Certified correlations of the spin-(½, 3/2) Heisenberg chain

Each cell n ∈ ℤ has spins aₙ and bₙ of lengths ½ and 3/2 (ħ = 1), and

H = Σₙ [aₙ·bₙ + bₙ·aₙ₊₁].

Bound the mean of O = aₙ·aₙ₊₂, averaged over n, in every ground state, and then other correlations.

Bounds are rounded outwards (lower ones down, upper ones up). Widths come from the printed bounds.

The spectrum of O runs from −0.75 to 0.25. A matrix-product state of bond dimension χ = 32 has energy at most U = −1.96723 per cell. A ground state of H is a trial state for H + tΣₙO, so if that operator's energy is at least L(t), then t⟨O⟩ ≥ L(t) − U.

For t = 0.25, that operator is the sum of the translates of

K = 0.06 a₁·b₁ + 0.62 a₂·b₂ + 0.32 a₃·b₃ + 0.6 b₁·a₂ + 0.4 b₂·a₃ + 0.25 a₁·a₃.

The lowest sectors of K begin at −1.840 for total spin 2, −1.94901 for 3 and −1.940 for 4. So ⟨O⟩ ≥ (−1.950 + 1.96723)/0.25 ≥ 0.068.

For t = −2, take

K = 0.2 a₁·b₁ + 0.2 a₂·b₂ + 0.6 a₃·b₃ + 0.2 b₁·a₂ + 0.8 b₂·a₃ − 2 a₁·a₃.

The lowest sectors of K begin at −2.106 for total spin 1, −2.280 for 2 and −2.445 for 3. So ⟨O⟩ ≤ (−2.445 + 1.96723)/(−2) ≤ 0.239.

Averaged over translations, any state's density matrix on the consecutive sites a₁, b₁, a₂, b₂, a₃, b₃, a₄, b₄ (written a₁…b₄) has equal marginals on its first and last six spins. Minimizing the energy over all such matrices, at round values of t picked with hindsight from the optimization below, gives:

t | L(t) | ⟨O⟩
−0.2 | −2.0000 | ≤ 0.164
−0.1 | −1.9836 | ≤ 0.164
−0.05 | −1.9757 | ≤ 0.170
0.02 | −1.96492 | ≥ 0.115
0.05 | −1.9605 | ≥ 0.134
0.1 | −1.9540 | ≥ 0.132

With t optimized for each side (in places only coarsely), and shown rounded, the interval closes as follows. Each row rests on separate certificates, which are not printed. Widths are fractions of the operator's spectral range.

best cluster tried of each length, by L(0) | L(0) | best t found (lower, upper) | ⟨O⟩ | width | time
a₁…b₃ | −1.9716 | 0.066, −0.69 | 0.115 to 0.221 | 11% | 0.3 s
b₁…b₄ | −1.96796 | 0.15, −0.11 | 0.123 to 0.164 | 4.1% | 4 s
a₁…b₄ | −1.96795 | 0.059, −0.11 | 0.136 to 0.164 | 2.8% | 15 s

Without any U, a₁…b₄ allows −0.75 to 0.25; with U = −1.49999 (χ = 1), −0.365 to 0.25; with U = −1.9643 (χ = 2), 0.112 to 0.176.

The same method bounds other means. The last two columns, from the density matrix that gives L(0) and from the trial state, are uncertified.

operator | spectral range | proved on a₁…b₄ | width | at L(0) | trial state
aₙ·bₙ | 2 | −1.005 to −0.962 | 2.2% | −0.984 | −0.984
aₙ·aₙ₊₁ | 1 | 0.193 to 0.205 | 1.2% | 0.199 | 0.197
bₙ·bₙ₊₁ | 6 | 2.069 to 2.107 | 0.63% | 2.089 | 2.082
aₙ·bₙ₊₁ | 2 | −0.584 to −0.528 | 2.8% | −0.557 | −0.546
aₙ·aₙ₊₂ | 1 | 0.136 to 0.164 | 2.8% | 0.153 | 0.141
bₙ·bₙ₊₂ | 6 | 1.879 to 1.970 | 1.5% | 1.934 | 1.890
aₙ·bₙ₊₂ | 2 | −0.584 to −0.481 | 5.2% | −0.557 | −0.497
aₙ·aₙ₊₃ | 1 | 0.108 to 0.205 | 9.7% | 0.199 | 0.131
bₙ·bₙ₊₃ | 6 | 1.813 to 2.107 | 4.9% | 2.089 | 1.853

These averages over n have consequences. The spins aₙ and bₙ are entangled for at least some n, as −0.962 < −0.75, the limit for separable states.